Rydberg blockade on a king's graph with vacancies (53 atoms), at detuning Δ = 3

53 atoms sit on a square grid of spacing 1 (dots are empty):
  1  2  3  4  5  6  7  8
  9 10 11 12 13  . 14 15
 16  . 17 18 19 20 21 22
  . 23 24 25 26 27  .  .
  . 28 29 30 31 32  . 33
 34 35 36  . 37 38 39  .
 40 41  .  . 42 43 44 45
 46 47 48 49 50 51 52 53
A radius of 1.6 blockades 143 pairs. No such pair may be doubly excited. In units of half the Rabi frequency, H = −Σ σˣᵢ − Δk on the allowed configurations, where k counts excited atoms and Δ = 3. Bound the lowest energy E₀.

Bounds, including those on Hψ/ψ, ⟨k⟩ and the cliques' levels, are rounded outwards (lower ones down, upper ones up). Widths come from the printed bounds.

Keeping the blockade only inside the cliques {1,2,9,10}, {3,4,11,12}, {5,6,13}, {7,8,14,15}, {16,23}, {17,18,24,25}, {19,20,26,27}, {21,22}, {28,34,35}, {29,30,36}, {31,32,37,38}, {33,39}, {40,41,46,47}, {42,43,50,51}, {44,45,52,53}, {48,49} enlarges the space, which can only lower the energy. Each clique is then a superatom whose drive grows as √size, with lowest level −(3 + √(9 + 4×4))/2 = −4, −(3 + √(9 + 4×3))/2 > −3.792 and −(3 + √(9 + 4×2))/2 > −3.562, so E₀ ≥ −9×4 − 3×3.792 − 4×3.562 = −61.624. Keeping it inside the larger parts {1…26} and {27…53}, with 14,297 and 27,982 states, certified diagonalization gives E₀ ≥ −28.121 − 31.249 = −59.37.

Off-diagonal elements are ≤ 0, so E₀ ≥ min Hψ/ψ for any ψ > 0 (Barta). The N(k) configurations with k excitations leave at most F(k) atoms free to be excited. Take ψ = 1ᵏ. Then Hψ/ψ (last column) is lowest for an excited set that leaves the most free:
k | N | F | −k − 3k − F ≥
0 | 1 | 53 | −53
1 | 53 | 51 | −55
2 | 1235 | 47 | −55
3 | 16,726 | 45 | −57
4 | 146,708 | 42 | −58
5 | 879,643 | 39 | −59
6 | 3,712,707 | 36 | −60
7 | 11,205,939 | 33 | −61
8 | 24,362,435 | 30 | −62
9 | 38,194,452 | 27 | −63
10 | 42,997,790 | 24 | −64
11 | 34,397,024 | 20 | −64
12 | 19,182,242 | 16 | −64
13 | 7,215,082 | 12 | −64
14 | 1,727,305 | 8 | −64
15 | 235,224 | 4 | −64
16 | 13,732 | 0 | −64
So this ψ gives E₀ ≥ −64.00. From above, ψ = 2.7ᵏ weights the rows by N×7.29ᵏ, mostly k = 11 (1.6%), k = 12 (6.4%), k = 13 (17.6%), k = 14 (30.7%), k = 15 (30.5%) and k = 16 (13.0%). The unrounded weights give ⟨k⟩ ≥ 14.199, so E₀ ≤ −(3 + 2/2.7)⟨k⟩ ≤ −53.11.

Now let ψ be any function of k. Barta gives E₀ ≥ −63.97 if every ratio r(k) = ψ(k+1)/ψ(k) has F(k)r(k) ≤ 63.97 − 3k − k/r(k−1). Rounding each down:
  r(0) = 63.97/53 → 1.2069
  r(1) = (63.97 − 3 − 1/1.2069)/51 → 1.1792
  r(2) = (63.97 − 6 − 2/1.1792)/47 → 1.1973
  r(3) = (63.97 − 9 − 3/1.1973)/45 → 1.1658
  then 1.1556, 1.1446, 1.1313, 1.1146, 1.093, 1.0642, 1.0238, 1.0112, 1.0064, 1.0043, 1.0037, 1.0063
and finally 63.97 − 48 − 16/1.0063 ≈ 0.070 ≥ 0. This is a tridiagonal eigenproblem with squared off-diagonals (k+1)F(k) = 53, 102, 141, 180, 210, 234, 252, 264, 270, 270, 264, 240, 208, 168, 120, 64. Rayleigh's upper bound replaces F(k) by its mean (k+1)N(k+1)/N(k), giving 53, 93.2, 122, 140, 150, 152, 148, 139, 127, 113, 96.8, 80.3, 63.6, 46.9, 30.6, 14.9.

Barta's and Rayleigh's bounds, each optimized separately, with parameters counted after symmetry and widths relative to the 5.16 that driving provably gains below −48:
  ψ(k), from the two tridiagonal eigenvalues (16 parameters): [−63.97, −53.16], 209%
The larger parts do better from below, and narrow that to [−59.37, −53.16], 120%.

Elsewhere ψ(k) gives [−11.55, −10.23] at Δ = −4, [−31.00, −22.92] at Δ = 0, [−51.64, −39.92] at Δ = 2 and [−323.17, −320.74] at Δ = 20. For large Δ the ends approach −16Δ − 64/Δ and −16Δ − 14.9/Δ.